A spin-1 Coulomb problem with Rashba coupling, in a Zeeman field

In effective atomic units, H = ½p² + 0.2(S_xp_y − S_yp_x) − 0.2S_z − 1/r, with spin-1 matrices S. Enclose E, the lowest level with J_z = L_z + S_z = 2 and even parity in z, in the 3D continuum.

Bounds are rounded outwards (lower ones down, upper ones up), and each ε up to which W ≥ 0 is proved is rounded down. Gaps and percentages come from the printed numbers.

Without the attraction, H₀ has the lowest band ½p² − √((0.2p_y)² + (0.2p_x)² + 0.2²). At its minimum the spin lies along the field, and the energy is E₀ = −0.2.

Absorbing the coupling into a matrix gauge field costs at most (0.04 + 0.04)/2, so the diamagnetic inequality gives E ≥ −0.5 − 0.04 − 0.2 = −0.74. Giving 0.41p² to the attraction puts its lowest level in this sector, n = 2, at −0.125/0.82. Then the band of H₀ − 0.41p² starts at −0.2²/0.36 − 0.18·0.2²/0.08 = −181/900. Together, E ≥ −0.3536. From above, the trial function r e^(−λr) with nℓ, m, spin = 2p, 1, +1 has ⟨H⟩ = 0.5λ² − 0.5λ − 0.2, and λ = 0.5 gives E ≤ −0.325.

To prove E ≥ ε, show that H − ε has no negative eigenvalue. For a share t of the kinetic energy, write H − ε = [t(p² + λ²)/2 − 1/r] + W. The bracket is diagonal in the Sturmians, which are Coulomb functions with the common exponent λ and ⟨1/r⟩ = 1. Its entries are tλn − 1, with n = radial nodes + ℓ + 1, so only the first few are negative. If W ≥ 0, then W ≥ WP(PWP)⁻¹PW for any projector P (Aronszajn), and with P on a few Sturmians that leaves a finite matrix. For one function φ, with w = ⟨s, Wφ⟩ on each Sturmian s, the determinant changes sign, so that one negative eigenvalue is lifted, if ⟨φ, Wφ⟩ + Σw²/(tλn − 1) < 0. Sturmians left out of a table have w = 0.

Take t = 0.793, λ = 0.6 and ε = −0.3429. Then the band of H₀ − 0.3965p² starts at −0.2. That is at least ε + tλ²/2 = −0.20016, so W ≥ 0. For the single Sturmian φ with nℓ, m, spin = 2p, 1, +1,
  Wφ = [0.2484/r + 0.1629 + 0.2(S_xp_y − S_yp_x) − 0.2S_z]φ.
The table has each operator's element between s and φ at λ = 1. By scaling, w is their sum with the weights 0.1629/0.6 = 0.2715, 0.2 and −0.2/0.6 ≈ −0.333333, plus 0.2484 for s = φ.
s (nℓ, m, spin) | overlap | S_xp_y − S_yp_x | S_z | w | tλn − 1 | w²/(tλn − 1)
2p, 1, +1 | 2 | 0 | 2 | 0.12473 | −0.0484 | −0.32144
3p, 1, +1 | −1 | 0 | −1 | 0.061833 | 0.4274 | 0.0089455
3d, 2, 0 | 0 | −√2 | 0 | −0.28284 | 0.4274 | 0.18717
The last column and ⟨φ, Wφ⟩ = 0.12473 add up to −5.9e-4 < 0. That lifts the bracket's only negative entry, so E ≥ −0.3429.

A mixture φ = Σ c·s does better, at t = 0.76, λ = 0.6 and ε = −0.34. Then the band of H₀ − 0.38p² starts at −0.2. That covers ε + tλ²/2 = −0.2032. With ⟨X⟩ for ⟨s, Xφ⟩ at λ = 0.6,
  w = ⟨s, Wφ⟩ = 0.144·n·c + 0.16⟨1⟩ + 0.2⟨S_xp_y − S_yp_x⟩ − 0.2⟨S_z⟩.
s (nℓ, m, spin) | c | ⟨1⟩ | ⟨S_xp_y − S_yp_x⟩ | ⟨S_z⟩ | w | tλn − 1 | w²/(tλn − 1)
2p, 1, +1 | 6 | 21.67 | −1.414 | 21.67 | 0.5784 | −0.088 | −3.802
3p, 1, +1 | −1 | −15.00 | 0 | −15.00 | 0.1680 | 0.368 | 0.07670
3d, 2, 0 | 1 | 5.000 | −8.485 | 0 | −0.4650 | 0.368 | 0.5876
4p, 1, +1 | 0 | 2.635 | 0.4472 | 2.635 | −0.01596 | 0.824 | 3.1e-4
4d, 2, 0 | 0 | −2.04124 | 1.73205 | 0 | 0.01981 | 0.824 | 4.8e-4
4f, 3, −1 | 0 | 0 | −2.121 | 0 | −0.4242 | 0.824 | 0.2184
4f, 1, +1 | 0 | 0 | −0.5477 | 0 | −0.1095 | 0.824 | 0.015
Here Σ cw = 2.837 and the last column sums to −2.904. Their total is negative, so E ≥ −0.34.

Now P takes all Sturmians with n ≤ N. The upper bound is Rayleigh–Ritz's in the same shells, with its own λ, and both are checked in interval arithmetic.
N | functions | λ | t | lower | upper | gap/binding | seconds, given λ
2 | 1 | 0.6 | 0.793 | −0.3429 | −0.325 | 0.13 | 0.01
3 | 3 | 0.55 | 0.85 | −0.33902 | −0.33765 | 0.0099 | 0.009
4 | 7 | 0.55 | 0.85 | −0.338295 | −0.338134 | 0.0012 | 0.009
6 | 19 | 0.55 | 0.85 | −0.33821576 | −0.33821443 | 9.6e-6 | 0.009
8 | 37 | 0.8 | 0.43 | −0.3382151343 | −0.3382151275 | 4.9e-8 | 0.01
The binding energy obeys 0.1382151275 ≤ E₀ − E ≤ 0.1382151343, and relative gaps use its lower end. The earlier lower bounds fall short of the best upper one by 291% (diamagnetic inequality), 11% (shared kinetic energy), 3.4% (one-function projection) and 1.3% (mixture).

Perturbation theory from −1/8 adds −0.2 at first order, and −0.04 (ℓ = 2) at second order. Its total, −0.3650, is below the best lower bound by 19% of the binding energy.

At N = 4 and λ = 0.55, a small t leaves more Sturmians with tλn < 1, and a large t makes W ≥ 0 fail sooner:
t | 1/(tλ) | W ≥ 0 is proved up to ε = | lower
0.09 | 20.2 | −0.2137 | none found
0.2 | 9.09 | −0.2303 | none found
0.5 | 3.64 | −0.2757 | −0.33896
0.85 | 2.14 | −0.3369 | −0.338295
0.92 | 1.98 | −0.4292 | −0.4292

The best Ritz function's moments (uncertified), with the first trial's in brackets, are ⟨1/r⟩ ≈ 0.266 (0.250), ⟨r⟩ ≈ 4.65 (5.00), ⟨S_xp_y − S_yp_x⟩ ≈ −0.139 (0) and ⟨S_z⟩ ≈ 0.956 (1.00). The weights of ℓ = 1, 2 and 3 are 0.9558, 0.0428 and 0.0014.

Other levels, bounded the same way:
sector | level | lower | upper | level − E ≥ | ≤
J_z = 1, even in z | 1 | −0.71468 | −0.71467 | −0.37647 | −0.37645
J_z = 0, even in z | 1 | −0.54499 | −0.54496 | −0.20678 | −0.20674
J_z = −1, even in z | 1 | −0.33809 | −0.33808 | 0.00012 | 0.00014

The sector's lowest level of H + gS_z is concave in g, and its slope is the mean ⟨S_z⟩. So the chords between lower bounds at ±g and E ≤ −0.3382151275 enclose that mean.
g | lower at g | lower at −g | mean ≥ | ≤
0.06 | −0.2815324767 | −0.3960027407 | 0.944 | 0.964
0.006 | −0.3324861195 | −0.3439547767 | 0.9548 | 0.9567
0.0006 | −0.3376417442 | −0.3387886307 | 0.95563 | 0.95584